Lower bounds from smaller clusters, for charges (−3, −2, +4, +1) of masses (3, 2, 1, 1) in a plane

Four point charges move in a continuous plane, with H = Σ pᵢ²/2mᵢ + Σᵢ<ⱼ qᵢqⱼ/rᵢⱼ and ħ = 1. Particles 1 to 4 have charges −3, −2, +4, +1 and masses 3, 2, 1, 1. E is the bottom of the spectrum, at zero total momentum. Labels such as 13 name groups of particles. Bound E by splitting H.

Bounds are rounded outwards (lower ones down, upper ones up). Gaps, and percentages of them, come from the printed numbers.

If H is split into pieces, E is at least the sum of their ground energies. An attraction −g/r with kinetic energy νk²/2, where the momentum k is conjugate to the separation, has the ground energy −2g²/ν. An isolated pair has ν = 1/mᵢ + 1/mⱼ:
attracting pairs | g | ν | energy alone
13 | 12 | 4/3 | −216
14 | 3 | 4/3 | −13.5
23 | 8 | 1.5 | −256/3
24 | 2 | 1.5 | −16/3

Drop the repulsions (12, 34) and divide each particle's kinetic energy equally among its attractions. Rounded down, the pairs get ν₁₃ = ν₁₄ = 2/3; ν₂₃ = ν₂₄ = 0.75, so E ≥ −2[144/(2/3) + 9/(2/3) + 64/0.75 + 4/0.75] ≥ −640.34. Better, particle 1 gives all to 13; 2 gives all to 23; 3 gives 0.77 to 13 and 0.23 to 23; 4 gives 0.6 to 14 and 0.4 to 24. Then ν₁₃ = 1.103; ν₁₄ = 0.6; ν₂₃ = 0.73; ν₂₄ = 0.4, and E ≥ −2[144/1.103 + 9/0.6 + 64/0.73 + 4/0.4] ≥ −486.45.

At zero total momentum p₁ can be eliminated, and any combination Σcₙpₙ with cⱼ − cᵢ = 1 (and c₁ = 0) is conjugate to the separation of i and j. A semidefinite program picks
k₁₃ = 0.454p₂ + p₃ + 0.302p₄, ν₁₃ = 1.233
k₁₄ = 0.102p₂ + 0.046p₃ + p₄, ν₁₄ = 0.79
k₂₃ = −0.705p₂ + 0.295p₃ − 0.197p₄, ν₂₃ = 1.119
k₂₄ = −0.156p₂ − 0.022p₃ + 0.844p₄, ν₂₄ = 0.543
To three decimals, Σνk² is 0.832p₂² + 1.332p₃² + 1.333p₄² + 0.665p₂·p₃ + 0.667p₂·p₄ + 0.667p₃·p₄, and twice the kinetic energy is 0.833p₂² + 1.333p₃² + 1.333p₄² + 0.667p₂·p₃ + 0.667p₂·p₄ + 0.667p₃·p₄. Unrounded, the latter minus the former is positive semidefinite. So E ≥ −2[144/1.233 + 9/0.79 + 64/1.119 + 4/0.543] ≥ −385.49.

A triple can also keep part of a repulsion. Each takes a positive part of the kinetic form, which fixes its three ν (rounded here, with their shares of the isolated values; the rest of each is spent in triples that lack that pair). Its energy is at least inf (hφ)/φ for its Hamiltonian h and any φ > 0 (Barta). Here log φ is a polynomial of 255 terms in compactified distances, and Bernstein expansions verify the infimum. With optimized shares:
134: potential −1.56/r₁₃ − 3/r₁₄ + 2.84/r₃₄, with ν₁₃ = 0.1715 (13%), ν₁₄ = 0.6503 (49%), ν₃₄ = 0.4046 (20%). Its pair 13 alone would have −28.38, and the triple is above −29.529.
234: potential −0.64/r₂₃ − 2/r₂₄ + 1.16/r₃₄, with ν₂₃ = 0.1534 (10%), ν₂₄ = 0.9934 (66%), ν₃₄ = 0.5026 (25%). Its pair 24 alone would have −8.053, and the triple is above −8.195.
123: potential −10.44/r₁₃ − 7.36/r₂₃ + 6/r₁₂, with ν₁₃ = 1.161 (87%), ν₂₃ = 1.325 (88%), ν₁₂ = 0.611 (73%). Its pair 13 alone would have −187.8, and the triple is above −201.839.
No attraction goes to 124. So E ≥ −29.529 − 8.195 − 201.839 ≥ −239.57.

From above, 200 correlated Gaussians give E ≤ −234.92, in ball arithmetic. Relative to that energy:
pieces | E ≥ | gap | seconds
pairs, equal shares | −640.34 | 173% | –
pairs, tuned shares | −486.45 | 107% | –
pairs, mixed momenta | −385.49 | 64% | 0.05
triples | −239.57 | 2.0% | 220
Thus −239.57 ≤ E ≤ −234.92, from the row for triples. Triples close 97% of the gap that pairs leave.

The rest is uncertified. The triples' own trial energies add up to −237.50, so up to about 45% of their gap comes from bounding them, and the rest from the splitting. With the repulsions dropped, the best triples would give about −373. In the Gaussian state the repulsion is 63.0 (12) and 13.9 (34), or 51% of the pairs' gap of 150.57. Each triple's mean in that state exceeds its bound. The last column is the loss, relative to |E|, of the best splitting without that triple and its copies.
triple | mean | excess, over all copies | loss without it
134 | −27.757 | 1.772 | 5.5%
234 | −6.968 | 1.227 | 1.6%
123 | −200.200 | 1.639 | 46%

The relaxations' optimal ⟨1/r⟩, beside the Gaussian state's:
pairs | coupling | pairs' optimum | triples' optimum | Gaussians
12 | +6 | dropped | 10 | 10.5
13 | −12 | 38.9 | 35 | 34.9
14 | −3 | 15.2 | 5.1 | 3.64
23 | −8 | 28.6 | 14 | 13.6
24 | −2 | 14.7 | 6.0 | 3.96
34 | +4 | dropped | 3.9 | 3.48